Density-matrix bounds for triplet formylnitrene (CHON) along its umbrella motion at C, (8e, 6o)

The model geometry, chosen for the triplet, is planar Cs, with these bond lengths in Å: C–N 1.36; C–O 1.22; C–H 1.12. Angles: O–C–N 122°, H–C–N 115°. The three bonds of C make equal angles θ with a plane through it, and are tilted rigidly, at fixed azimuths, to θ = 0°, 10°, 15°, 20°, 25° and 30°. At each point H is the Coulomb Hamiltonian of 8 electrons in the 6 natural orbitals of a triplet CASSCF/def2-SVP solution, with 7 inner orbitals kept full. This finite model is defined by its integrals in double precision, and its lower bounds say nothing about the continuum.

Orbitals at 10° (main atomic weights):
1: on N; N 2s 55%, N 2p 32%
2: on O; O 2p 81%
3: π(C–O); O 2p 48%, C 2p 41%
4: on N; N 2p 83%, O 2p 15%
5: N 2p
6: π*(C–N, C–O); C 2p 53%, O 2p 29%

E(θ) is H's lowest triplet eigenvalue, in millihartree (mEh) from −167.513 hartree. The correlation energy will mean its depth below Φ, the high-spin determinant of these orbitals with most weight in that state. How do the lower bounds hold up along this path, and what do they prove about its shape?

Energy bounds are rounded outwards (lower ones down, upper ones up). The gaps and percentages that follow come from the printed numbers, and are rounded up where marked ≤.

⟨H⟩ is linear in the one- and two-electron density matrices (the moments), so its minimum under conditions that every state obeys is a lower bound, here certified in interval arithmetic. The minimizing moments are called the optimum. With annihilators a, occupations n = a†a and their total N, ⟨B†B⟩ ≥ 0 for any linear combination B of monomials aa (D), a†a† (Q) or a†a (G). For aaa (T1) or a†aa (T2), the three-electron terms cancel in ⟨B†B + BB†⟩ ≥ 0. With S_z = S = 1, the sum rules are ⟨X(N↑ − 5)⟩ = ⟨X(N↓ − 3)⟩ = ⟨XS₊⟩ = 0 for X = 1 or a†a.

Full CI gives the trial state Ψ, which is numerically exact, so the gaps below are the lower bounds' own slack.
θ | natural occupations | weight of Φ | correlation energy | E ≤
0° | 2.00 2.00 1.91 1.00 1.00 0.09 | 0.93 | 53.7 | −69.347
10° | 2.00 2.00 1.90 1.00 1.00 0.10 | 0.92 | 57.2 | −57.383
15° | 2.00 1.99 1.89 1.01 1.00 0.12 | 0.92 | 61.0 | −41.801
20° | 2.00 1.99 1.87 1.01 1.00 0.13 | 0.91 | 65.7 | −18.782
25° | 2.00 1.98 1.86 1.01 1.00 0.15 | 0.89 | 70.6 | 13.052
30° | 2.00 1.98 1.85 1.01 1.00 0.16 | 0.88 | 74.7 | 55.701

Lower bounds, with each gap as a share of the correlation energy:
θ | DQ | DQG | DQG+T1 | DQG+T1+T2
0° | −162.4 (173%) | −69.589 (0.45%) | −69.386 (0.073%) | −69.348 (≤ 0.0019%)
10° | −171.8 (200%) | −57.756 (0.65%) | −57.441 (0.10%) | −57.384 (≤ 0.0018%)
15° | −175.3 (219%) | −42.289 (0.80%) | −41.889 (0.14%) | −41.802 (≤ 0.0017%)
20° | −172.9 (235%) | −19.424 (0.98%) | −18.921 (0.21%) | −18.783 (≤ 0.0016%)
25° | −161.3 (247%) | 12.224 (1.2%) | 12.848 (0.29%) | 13.051 (≤ 0.0015%)
30° | −123.8 (240%) | 54.669 (1.4%) | 55.427 (0.37%) | 55.700 (≤ 0.0014%)
mean seconds | 0.3 | 0.6 | 1 | 6.6

Next is the DQG optimum, uncertified. An eigenvalue is the least value of a condition's mean square over B with coefficients of norm 1 (– if above −10⁻⁵).
θ | DQG gap | largest difference from Ψ's occupations | T1 eigenvalue | T2 eigenvalue | gap closed by T1
0° | 0.242 | 0.0009 | −0.00079 | −0.0010 | 84%
10° | 0.373 | 0.0011 | −0.0012 | −0.0016 | 84%
15° | 0.488 | 0.0015 | −0.0014 | −0.0020 | 82%
20° | 0.642 | 0.0024 | −0.0019 | −0.0027 | 78%
25° | 0.828 | 0.0040 | −0.0029 | −0.0040 | 75%
30° | 1.032 | 0.0063 | −0.0042 | −0.0057 | 73%

At 10°, Ψ has the leading weights |222110⟩ 0.925, |221111⟩ 0.028, |220112⟩ 0.027 (digits are occupations of that point's natural orbitals, in order). The DQG optimum violates T1, for example on orbitals 1, 4 [on N], 5 [N 2p] and 6 [π*(C–N, C–O)]. Take B₁ = a₅↓a₄↓a₁↓ and B₂ = a₆↓a₅↓a₁↓ (braces are anticommutators).
rounded mean of | Ψ | DQG
{B₁†, B₁} = n₁↓n₄↓n₅↓ + (1−n₁↓)(1−n₄↓)(1−n₅↓) = 1 − n₁↓ − n₄↓ − n₅↓ + n₁↓n₄↓ + n₁↓n₅↓ + n₄↓n₅↓ | 0.0011 | 0.0006
{B₂†, B₂} = n₁↓n₅↓n₆↓ + (1−n₁↓)(1−n₅↓)(1−n₆↓) | 0.0005 | 0.0004
{B₁†, B₂} = −[n₁↓n₅↓ − (1−n₁↓)(1−n₅↓)]a†₄↓a₆↓ = (1 − n₁↓ − n₅↓)a†₄↓a₆↓ | 0.0006 | 0.0009
In the last column the cross term's size exceeds the Cauchy–Schwarz limit √(0.0006×0.0004) = 0.0005. For B = B₁ − B₂, ⟨B†B + BB†⟩ = 0.0006 + 0.0004 − 2×0.0009 = −0.0008, against 0.0004 in Ψ. Alone, this 2×2 block gives E ≥ −57.737, closing 5.1% of the gap.

That optimum also violates T2, for example on orbitals 1, 4 [on N] and 5 [N 2p]. Take B₁ = a†₁↑a₄↓a₁↓ and B₂ = a†₁↑a₅↓a₁↓.
rounded mean of | Ψ | DQG
{B₁†, B₁} = (1−n₁↑)n₁↓n₄↓ + n₁↑(1−n₁↓)(1−n₄↓) = n₁↑ − n₁↑n₁↓ − n₁↑n₄↓ + n₁↓n₄↓ | 0.00021 | 0.00013
{B₂†, B₂} = (1−n₁↑)n₁↓n₅↓ + n₁↑(1−n₁↓)(1−n₅↓) | 0.00018 | 0.00004
{B₁†, B₂} = [(1−n₁↑)n₁↓ − n₁↑(1−n₁↓)]a†₄↓a₅↓ = −(n₁↑ − n₁↓)a†₄↓a₅↓ | 0.00005 | 0.00024
In the last column the cross term's size exceeds the Cauchy–Schwarz limit √(0.00013×0.00004) = 0.00007. For B = B₁ − B₂, ⟨B†B + BB†⟩ = 0.00013 + 0.00004 − 2×0.00024 = −0.00031, against 0.00029 in Ψ. Alone, this 2×2 block gives E ≥ −57.753, closing 0.8% of the gap.

At 30°, where the DQG gap is largest in mEh, Ψ has the leading weights |222110⟩ 0.884, |220112⟩ 0.039, |221111⟩ 0.036. The DQG optimum violates T1, for example on orbitals 1 [σ(C–N)], 2 [on O], 3 [π(C–N, C–O)], 4 [nonbonding], 5 [on N] and 6 [π*(C–N, C–O)]. Take B₁ = a₄↓a₃↓a₁↓, B₂ = a₅↓a₃↓a₂↓ and B₃ = a₆↓a₃↓a₂↓.
rounded mean of | Ψ | DQG
{B₁†, B₁} = n₁↓n₃↓n₄↓ + (1−n₁↓)(1−n₃↓)(1−n₄↓) = 1 − n₁↓ − n₃↓ − n₄↓ + n₁↓n₃↓ + n₁↓n₄↓ + n₃↓n₄↓ | 0.0073 | 0.0084
{B₂†, B₂} = n₂↓n₃↓n₅↓ + (1−n₂↓)(1−n₃↓)(1−n₅↓) | 0.0029 | 0.0054
{B₃†, B₃} = n₂↓n₃↓n₆↓ + (1−n₂↓)(1−n₃↓)(1−n₆↓) | 0.0019 | 0.0015
{B₁†, B₂} = [n₃↓ + (1−n₃↓)]a†₁↓a†₄↓a₅↓a₂↓ = a†₁↓a†₄↓a₅↓a₂↓ | 0.0007 | 0.0012
{B₁†, B₃} = [n₃↓ + (1−n₃↓)]a†₁↓a†₄↓a₆↓a₂↓ = a†₁↓a†₄↓a₆↓a₂↓ | 0.0017 | 0.0025
{B₂†, B₃} = [n₂↓n₃↓ − (1−n₂↓)(1−n₃↓)]a†₅↓a₆↓ = −(1 − n₂↓ − n₃↓)a†₅↓a₆↓ | −0.0016 | −0.0030
For B = B₁ − B₂ − 2B₃, the last column gives ⟨B†B + BB†⟩ = 0.0084 + 0.0054 + 4×0.0015 − 2×0.0012 − 4×0.0025 − 4×0.0030 = −0.0046, against 0.0032 in Ψ. Alone, this 3×3 block gives E ≥ 54.695, closing 2.5% of the gap.

One point's lower bound and another's upper bound enclose E(30°) − E(0°), which the trial energies put at 125.048.
conditions | at least | at most | width over that
DQG | 54.669 − (−69.347) = 124.016 | 55.701 − (−69.589) = 125.29 | 1.0%
DQG+T1 | 55.427 − (−69.347) = 124.774 | 55.701 − (−69.386) = 125.087 | 0.25%
DQG+T1+T2 | 55.700 − (−69.347) = 125.047 | 55.701 − (−69.348) = 125.049 | 0.0016%
DQG proves that 0° is the lowest of these points in this orbital space, whereas DQ cannot rule out 10°, 15°, 20°, 25° or 30°.